Order of two Bloch levels at k = (1/2, 1/2, 0) in a body-centred tetragonal lattice with space group I4/mcm

A particle in the infinite continuum has H = −∇² + V, with

V = −1.5 C₁ + C₂
C₁ = cos x cos y cos 2z
C₂ = sin 2x sin y cos z − sin x sin 2y cos z

The coordinates are the phases bᵢ·r of the conventional cell's reciprocal basis, so ∇² = ∂x² + ∂y² + 0.25∂z², with energies in units of ħ²b₁²/2m. Reciprocal vectors G = (h, j, l) have integer entries with h + j + l even, and |G|² = h² + j² + 0.25l².

At Bloch vector k = (1/2, 1/2, 0), sector A is even under (x, y, z) → (−y, −x, z + π), (y, x, z + π) and (−y, −x, −z + π). Sector B is even under (y, x, z + π) and (x, y, −z), and odd under (−y, −x, z + π). Bound their lowest levels, E_A and E_B, and Δ = E_B − E_A.

Bounds are rounded outwards (lower ones down, upper ones up), and each term in a sum's upper bound is rounded up. Percentages and bounds on Δ come from the printed numbers.

Term by term V ≥ −(1.5×1 + 1×2) = −3.5, and subdividing the cell proves V ≥ v = −1.51.

Sector A has symmetrized waves of kinetic energy 0.5, 1.5, 2.5, …, of which seven are needed.

function | kinetic energy t | mean square
f₁ = cos(x/2 + y/2) | 0.5 | 1/2
f₂ = cos(x/2 + y/2) cos 2z | 1.5 | 1/4
f₃ = cos(3x/2 + y/2) cos z − cos(x/2 + 3y/2) cos z | 2.75 | 1/2
f₄ = cos(3x/2 − y/2) cos 2z + cos(x/2 − 3y/2) cos 2z | 3.5 | 1/2
f₅ = cos(3x/2 + 3y/2) cos 2z | 5.5 | 1/4
f₆ = cos(5x/2 − y/2) cos z − cos(x/2 − 5y/2) cos z | 6.75 | 1/2
f₇ = cos(5x/2 + 3y/2) cos z − cos(3x/2 + 5y/2) cos z | 8.75 | 1/2

C₁f₁ = (1/4) f₂ + (1/4) f₄ + (1/4) f₅
C₂f₁ = −(1/4) f₃ + (1/4) f₆ − (1/4) f₇
Vf₁ = −0.375 f₂ − 0.25 f₃ − 0.375 f₄ − 0.375 f₅ + 0.25 f₆ − 0.25 f₇

So f₁ has energy θ = 0.5, and squared couplings (after normalization) w₂ = 0.375²/2 = 0.0703125, w₃ = 0.25² = 0.0625, w₄ = 0.375² = 0.140625, w₅ = 0.375²/2 = 0.0703125, w₆ = 0.25² = 0.0625 and w₇ = 0.25² = 0.0625. W = V − v is nonnegative with mean 1.51 in f₁, so Cauchy–Schwarz gives W ≥ |Wf₁⟩⟨Wf₁|/⟨f₁, Wf₁⟩ (Aronszajn). This rank-one term lifts the lowest level of −∇² + v from −1.01 to at least E, for any E between that and the next level, −0.01, at which Σ w/(t + v − E) ≤ 1.51²/(E + 1.01) − 1.51. At E = −0.1 the left side is 0.0703125/0.09 + 0.0625/1.34 + 0.140625/2.09 + 0.0703125/4.09 + 0.0625/5.34 + 0.0625/7.34 ≤ 0.782 + 0.047 + 0.068 + 0.018 + 0.012 + 0.009 = 0.936 and the right is at least 0.995, so E_A ≥ −0.1. V averages 0 in f₂, so f₁ + u f₂ has energy (0.5 − 0.375 u + 0.75 u²)/(1 + 0.5 u²), and u = 0.35 gives E_A ≤ 0.44.

Sector B starts at t = 0.5, 0.75, 1.5, …, of which eight are needed.

function | t | mean square
g₁ = sin(x/2 + y/2) | 0.5 | 1/2
g₂ = sin(x/2 + y/2) cos 2z | 1.5 | 1/4
g₃ = sin(3x/2 + y/2) cos z − sin(x/2 + 3y/2) cos z | 2.75 | 1/2
g₄ = sin(3x/2 − y/2) cos 2z − sin(x/2 − 3y/2) cos 2z | 3.5 | 1/2
g₅ = sin(3x/2 − 3y/2) cos z | 4.75 | 1/4
g₆ = sin(3x/2 + 3y/2) cos 2z | 5.5 | 1/4
g₇ = sin(5x/2 − y/2) cos z + sin(x/2 − 5y/2) cos z | 6.75 | 1/2
g₈ = sin(5x/2 + 3y/2) cos z − sin(3x/2 + 5y/2) cos z | 8.75 | 1/2

C₁g₁ = −(1/4) g₂ + (1/4) g₄ + (1/4) g₆
C₂g₁ = (1/4) g₃ − (1/2) g₅ + (1/4) g₇ − (1/4) g₈
Vg₁ = 0.375 g₂ + 0.25 g₃ − 0.375 g₄ − 0.5 g₅ − 0.375 g₆ + 0.25 g₇ − 0.25 g₈

Here θ = 0.5, and w₂ = 0.375²/2 = 0.0703125, w₃ = 0.25² = 0.0625, w₄ = 0.375² = 0.140625, w₅ = 0.5²/2 = 0.125, w₆ = 0.375²/2 = 0.0703125, w₇ = 0.25² = 0.0625 and w₈ = 0.25² = 0.0625. Now W has mean 1.51, and E = −0.77 lies between −1.01 and −0.76. The sum is 0.0703125/0.76 + 0.0625/2.01 + 0.140625/2.76 + 0.125/4.01 + 0.0703125/4.76 + 0.0625/6.01 + 0.0625/8.01 ≤ 0.093 + 0.032 + 0.051 + 0.032 + 0.015 + 0.011 + 0.008 = 0.242, against 1.51²/0.24 − 1.51 ≥ 7.99, so E_B ≥ −0.77. V averages 0 in g₂, so g₁ + u g₂ has energy (0.5 + 0.375 u + 0.75 u²)/(1 + 0.5 u²), and u = −0.35 gives E_B ≤ 0.44.

So far −1.21 ≤ Δ ≤ 0.54, which leaves the order open. Now let P project on a sector's n functions of least kinetic energy, listed above or not. Ritz's upper bound ignores the rest. Schur's lower bound keeps the couplings to them, but lowers V to −1.51 among them. Aronszajn's lowers W = V + 1.51 ≥ 0 to WP(PWP)⁻¹PW, and also bounds the second level, which Temple's inequality needs.

sector | n | Ritz (upper) | Schur | Aronszajn | Temple | (upper − best lower)/splitting | time
A | 1 | 0.50 | −0.15 | −0.10 | no bound | 1.3×10⁴% | 5 ms
A | 3 | 0.43 | 0.22 | 0.25 | −0.10 | 3899% | 5 ms
A | 7 | 0.360 | 0.314 | 0.317 | 0.136 | 932% | 5 ms
A | 18 | 0.32703 | 0.32618 | 0.32620 | 0.31866 | 18% | 7 ms
A | 41 | 0.326380 | 0.326296 | 0.326298 | 0.325001 | 1.8% | 11 ms
A | 92 | 0.32630443 | 0.32630427 | 0.32630427 | 0.32630001 | 0.0035% | 23 ms
B | 1 | 0.50 | −0.77 | −0.77 | no bound | 2.8×10⁴% | 5 ms
B | 3 | 0.44 | 0.23 | 0.26 | −2.72 | 3899% | 6 ms
B | 7 | 0.369 | 0.301 | 0.305 | −0.379 | 1386% | 6 ms
B | 17 | 0.3274 | 0.3205 | 0.3206 | 0.2094 | 147% | 7 ms
B | 39 | 0.32186 | 0.32167 | 0.32167 | 0.31549 | 4.1% | 11 ms
B | 88 | 0.3216894 | 0.3216881 | 0.3216881 | 0.3216167 | 0.028% | 23 ms
B | 198 | 0.32168823 | 0.32168822 | 0.32168822 | 0.32168815 | 0.00022% | 94 ms

Hence −0.00461621 ≤ Δ ≤ −0.00461604, and B is lower. Among all the levels at this k (uncertified), E_A is band 2 and E_B is band 1.

First-order perturbation theory gives Δ = 0, missing the splitting. Second order gives 0.5 − 0.0703125/1 − 0.0625/2.25 − 0.140625/3 − 0.0703125/5 − 0.0625/6.25 − 0.0625/8.25 ≈ 0.3234 for A, which is provably too low, by about 63% of |Δ|. For B it gives 0.5 − 0.0703125/1 − 0.0625/2.25 − 0.140625/3 − 0.125/4.25 − 0.0703125/5 − 0.0625/6.25 − 0.0625/8.25 ≈ 0.2940, which is provably too low, by about 600% of |Δ|.

Against E_B ≈ 0.3217, at n = 7 the Ritz value, 0.3688, is 0.0471 too high and the Schur bound, 0.3011, is 0.0206 too low. The omitted part of the state has mean kinetic energy 5.5 and mean potential 0.02 (uncertified), where the bound assumes −1.51. Giving every omitted function the least of their kinetic energies, 4.5, makes the Schur bound 0.2719, which multiplies its error by 2.4. Using the floor −3.5 instead makes the Schur bound 0.2057, which multiplies its error by 5.6.